Zero-point isotope shift between ²⁰⁹Bi¹H⁺ and ²⁰⁹Bi²H⁺

The ²Π state of ²⁰⁹Bi¹H⁺, not rotating and with electron spin ignored, is modelled in cm⁻¹ on the whole line by

H = −32.942 d²/dx² + V, V = 26270y² + 600y³ + 100y⁴ − 1300y⁵, y = 1 − e⁻ˣ < 1.

Here x = 1.4(r − 1.796) for a bond length r in Å, and the reduced mass 1.003 u gives the kinetic coefficient K = 32.942. V was fitted to CCSD(T)/def2-TZVPP energies from 1.43 to 2.55 Å (rms error 8 cm⁻¹ about its unrounded minimum) and made to keep a single well outside that range; the rounded numbers define H.

For ²⁰⁹Bi²H⁺ (reduced mass 1.9949 u) V is the same and K = 16.563. With E(K) the lowest eigenvalue, bound Δ = E(32.942) − E(16.563), and the rms spread of r in ²⁰⁹Bi¹H⁺. All claims are about this model, not about experiment.

Bounds, including derived ones and any figure marked "at least", are rounded outwards (lower ones down, upper ones up). Percentages of Δ come from the printed bounds, and ⟨V⟩ is the printed upper bound less the kinetic energy.

Sturm's theorem gives V ≥ 25670y², a Morse curve, so at each K used below

E(K) ≥ √(25670K) − K/4.

This is 911.3 for ²⁰⁹Bi¹H⁺ and 647.9 for ²⁰⁹Bi²H⁺. The state exp(−px − be⁻ˣ) has kinetic energy Kp/2. For ²⁰⁹Bi¹H⁺, p = 27.71 and b = 28.2 give 456.41141 and ⟨V⟩ ≈ 465.92651, so E ≤ 922.33792, with energy variance 8.585. For ²⁰⁹Bi²H⁺, p = 39.32 and b = 39.8 give 325.62858 and ⟨V⟩ ≈ 330.01051, so E ≤ 655.63909, with energy variance 3.054. From V ≥ 25600y², the next levels are at least 2680 and 1916. Temple's inequality subtracts 8.585/1757.7 and 3.054/1260.4, leaving the lower bounds 922.33302 and 655.63666.

Subtracting gives 255 ≤ Δ ≤ 275 with the Morse bound. But H is linear in K, so E(K) is concave, and the slope Δ/16.379 lies between those of chords reaching a distance h further out on either side, to fictitious masses. Errors in E are then multiplied by 16.379/h, while curvature costs more as h grows. With h = 8, the Morse formula gives E(40.942) ≥ 1014.9 and E(8.563) ≥ 466.7, so

(1014.9 − 922.33792)/8 ≤ Δ/16.379 ≤ (655.63909 − 466.7)/8, or 189 ≤ Δ ≤ 387.

The table repeats this with three grades of bound on E, each also calculated at the fictitious masses. The last multiplies the trial state by a sextic in y (5 ms per mass), which gives [922.335277, 922.335279] and [655.637938, 655.637939] for the two real ones.

Δ from | Morse | Temple | Temple, 7 functions
subtraction | [255, 275] | [266.6939, 266.7013] | [266.697338, 266.697341]
h = 8 | [189, 387] | [214, 376] | [214, 376]
h = 2 | [130, 393] | [223, 333] | [223, 333]
h = 0.7 | [−36, 504] | [225, 326] | [226, 326]
h = 0.2 | [−683, 954] | [226, 324] | [226, 324]
h = 0.03 | [−5808, 4553] | [224, 324] | [227, 323]

With the Morse bound, subtraction (7.5% of Δ) beats the best chords (74%, at h = 8). With Temple's, subtraction (0.0028% of Δ) beats the best chords (37%, at h = 0.2). With 7 functions, subtraction (1.1×10⁻⁶% of Δ) beats the best chords (36%, at h = 0.03). The table's best ends give 266.697338 ≤ Δ ≤ 266.697341 cm⁻¹. The harmonic rule √26270·(√32.942 − √16.563) = 270.633 is too high by at least 3.9; less the Morse term 16.379/4 it is 266.538, too low by at least 0.15.

The slope dE/dK is ⟨−d²/dx²⟩. Chords to K = 32.942 ± 0.03, with 11 functions, put it between 13.8764 and 13.8829, so Heisenberg's inequality gives Var x ≥ 1/(4·13.8829). In the other direction, the sum rule Σₙ(Eₙ − E₀)|x₀ₙ|² = 32.942 gives Var x ≤ 32.942/(E₁ − E₀). From V ≥ 25600y², E₂ ≥ 4385, and Lehmann's method with 10 functions proves E₁ − E₀ ≥ 1796.84. Dividing by the scale 1.4 Å⁻¹, the rms spread of r in ²⁰⁹Bi¹H⁺ lies in [9.585, 9.672] pm. A grid solution has 9.628 pm, with 1.8% of the sum rule beyond n = 1 (both uncertified). The harmonic value 9.5045 pm is too low by at least 0.080 pm.

Gaps and ratios use the printed bounds unless stated. Intermediate decimals and uncertified values are each rounded from full precision.